Cluster expansion of a lattice gas on the square lattice: how to share the energy among clusters

The infinite square lattice consists of the integer points (x, y), with metric R² = x² + y². Each site has an occupation n = 0 or 1, and H = Σ V nᵢnⱼ + Σ W nᵢnⱼnₖ − Σ μ nᵢ, counting each pair once, with couplings labelled by symmetry class. W₁ acts on every image of the right triangle (0,0), (1,0), (0,1) (4 per site). W₂ acts on every image of the straight row (0,0), (1,0), (2,0) (2 per site).

class | R² | example | pairs per site
1 | 1 | (0,0) to (1,0) | 2
3 | 4 | (0,0) to (2,0) | 2

Bound the ground-state energy per site, E₀, for (V₁, V₃, W₁, W₂, μ) = (3, −1, 1, −1, 9), (12, −1, 3, 2, 70) and (8, −2, 2, −1, 35).

Lower bounds given as decimals are rounded down. Gaps come from the printed bounds.

With spatial averages θ = ⟨n⟩, P = ⟨nᵢnⱼ⟩ and T = ⟨nᵢnⱼnₖ⟩, the energy per site is E = 2V₁P₁ + 2V₃P₃ + 4W₁T₁ + 2W₂T₂ − μθ. If a cluster's energy ε averages to E over its symmetry images, then E₀ ≥ min ε. Equal shares divide each coefficient by the number of such terms in the cluster. Optimized shares, from a linear program, move weight between terms that are congruent under the lattice's symmetries. Consistent marginals also allow differences of congruent products that are not in H, which average to zero too. Every bound is checked exactly on all states. The clusters need not be nested, and a site's letter also stands for its value.

sites | cluster | terms in θ, P₁, P₃, T₁, T₂ | states up to symmetry
5 | a (0,−1), b (−1,0), c (0,0), d (1,0), e (0,1) | 5, 4, 2, 4, 2 | 12
6 | a (0,0), b (1,0), c (2,0), d (0,1), e (1,1), f (2,1) | 6, 7, 2, 8, 2 | 24
9 | a (0,0), b (1,0), c (2,0), d (0,1), e (1,1), f (2,1), g (0,2), k (1,2), l (2,2) | 9, 12, 6, 16, 6 | 102
10 | a (−1,0), b (0,0), c (1,0), d (2,0), e (3,0), f (−1,1), g (0,1), k (1,1), l (2,1), m (3,1) | 10, 13, 6, 16, 6 | 288
12 | a (−1,0), b (0,0), c (1,0), d (2,0), e (−1,1), f (0,1), g (1,1), k (2,1), l (−1,2), m (0,2), o (1,2), p (2,2) | 12, 17, 10, 24, 10 | 1120

The 6-site cluster can be checked by hand. The table below lists its states up to symmetry, with their sums of the terms in θ, P₁, P₃, T₁, T₂, and their energies.
For (3, −1, 1, −1, 9), equal shares for (θ, P₁, P₃, T₁, T₂) are (−3/2, 6/7, −1, 1/2, −1), which gives ε₁ ≥ −44/7. Adding −(11/56)(ab + bc + de + ef) + (11/28)(ad + cf) + (5/56)(abd + ade + bcf + cef) − (5/56)(abe + bce + bde + bef), which averages to 0, gives ε₁′ ≥ −11/2.
For (12, −1, 3, 2, 70), equal shares are (−35/3, 24/7, −1, 3/2, 2), which gives ε₂ ≥ −878/21. Adding −(181/168)(ab + bc + de + ef) + (181/84)(ad + cf) + (55/56)(abd + ade + bcf + cef) − (55/56)(abe + bce + bde + bef), which averages to 0, gives ε₂′ ≥ −75/2.
For (8, −2, 2, −1, 35), equal shares are (−35/6, 16/7, −2, 1, −1), which gives ε₃ ≥ −967/42. Better shares, whose longer fractions are not listed, reach −81/4.

abcdef | sums of its terms | 14ε₁ | 56ε₁′ | 42ε₂ | 168ε₂′ | 42ε₃
000000 | 0, 0, 0, 0, 0 | 0 | 0 | 0 | 0 | 0
000001 | 1, 0, 0, 0, 0 | −21 | −84 | −490 | −1960 | −245
000010 | 1, 0, 0, 0, 0 | −21 | −84 | −490 | −1960 | −245
000011 | 2, 1, 0, 0, 0 | −30 | −131 | −836 | −3525 | −394
000101 | 2, 0, 1, 0, 0 | −56 | −224 | −1022 | −4088 | −574
000111 | 3, 2, 1, 0, 1 | −67 | −290 | −1140 | −4922 | −669
001001 | 2, 1, 0, 0, 0 | −30 | −98 | −836 | −2982 | −394
001010 | 2, 0, 0, 0, 0 | −42 | −168 | −980 | −3920 | −490
001011 | 3, 2, 0, 1, 0 | −32 | −112 | −1119 | −4130 | −501
001100 | 2, 0, 0, 0, 0 | −42 | −168 | −980 | −3920 | −490
001101 | 3, 1, 1, 0, 0 | −65 | −238 | −1368 | −5110 | −723
001110 | 3, 1, 0, 0, 0 | −51 | −215 | −1326 | −5485 | −639
001111 | 4, 3, 1, 1, 1 | −69 | −271 | −1423 | −5527 | −776
010010 | 2, 1, 0, 0, 0 | −30 | −120 | −836 | −3344 | −394
010011 | 3, 2, 0, 1, 0 | −32 | −144 | −1119 | −4822 | −501
010101 | 3, 0, 1, 0, 0 | −77 | −308 | −1512 | −6048 | −819
010111 | 4, 3, 1, 2, 1 | −62 | −280 | −1360 | −6132 | −734
011011 | 4, 4, 0, 4, 0 | −8 | −32 | −1132 | −4528 | −428
011101 | 4, 2, 1, 1, 0 | −67 | −252 | −1651 | −6258 | −830
011110 | 4, 3, 0, 2, 0 | −34 | −168 | −1402 | −6300 | −608
011111 | 5, 5, 1, 5, 1 | −38 | −168 | −1373 | −5838 | −661
101101 | 4, 2, 2, 0, 0 | −88 | −308 | −1756 | −6300 | −956
101111 | 5, 4, 2, 2, 1 | −85 | −308 | −1748 | −6300 | −967
111111 | 6, 7, 2, 8, 2 | −42 | −168 | −1344 | −5376 | −714

For (3, −1, 1, −1, 9), take particles only where x + y ≡ 0 mod 2 (2-site √2×√2 cell). Its moments (θ, P₁, P₃, T₁, T₂) are (1/2, 0, 1/2, 0, 0), so E₀ ≤ −11/2. The table gives a lowest state of each cluster under equal shares, and its lower bounds. Gaps, in brackets, are relative to the ordering energy (a uniformly random configuration’s energy minus this one’s), −13/4 + 11/2 = 9/4. Consistent marginals gain nothing over optimized shares on these clusters.

sites | lowest state | equal | optimized
5 | 11011 | −46/5 (164%) | −6 (22%)
6 | 101101 | −44/7 (35%) | −11/2
9 | 101010101 | −19/3 (37%) | −11/2
10 | 1010111111 | −1099/195 (6.0%) | −11/2
12 | 111100001111 | −534/85 (35%) | −11/2

So E₀ = −11/2. On 5 sites equal shares pick 11011, which, averaged over the cluster's symmetries, gives ⟨c⟩ = 0 but ⟨a⟩ = 1, although these are congruent.

For (12, −1, 3, 2, 70), take vacancies only where x − y ≡ 0 mod 3 (3-site cell). Its moments are (2/3, 1/3, 1/3, 1/6, 0), so E₀ ≤ −112/3. Gaps, in brackets, are relative to the ordering energy, −55/2 + 112/3 = 59/6. Consistent marginals gain nothing over optimized shares on these clusters.

sites | lowest state | equal | optimized
5 | 11011 | −58 (210%) | −116/3 (14%)
6 | 101101 | −878/21 (46%) | −75/2 (1.7%)
9 | 111101111 | −383/9 (53%) | −112/3
10 | 1010111011 | −1069/26 (38%) | −75/2 (1.7%)
12 | 111110011111 | −41.416 (42%) | −112/3

So E₀ = −112/3.

For (8, −2, 2, −1, 35), take vacancies only at (0,0), with periods (2,0), (0,2) (4-site 2×2 cell). Its moments are (3/4, 1/2, 3/4, 1/4, 1/2), so E₀ ≤ −81/4. Gaps, in brackets, are relative to the ordering energy, −55/4 + 81/4 = 13/2. Consistent marginals gain nothing over optimized shares on these clusters.

sites | lowest state | equal | optimized
5 | 11011 | −32 (181%) | −64/3 (17%)
6 | 101111 | −967/42 (43%) | −81/4
9 | 111101111 | −214/9 (54%) | −81/4
10 | 1010111111 | −847/39 (23%) | −81/4
12 | 111110011111 | −22.822 (40%) | −81/4

So E₀ = −81/4.

The linear programs for the two largest clusters took 0.1 s on 10 sites and 0.7 s on 12 sites.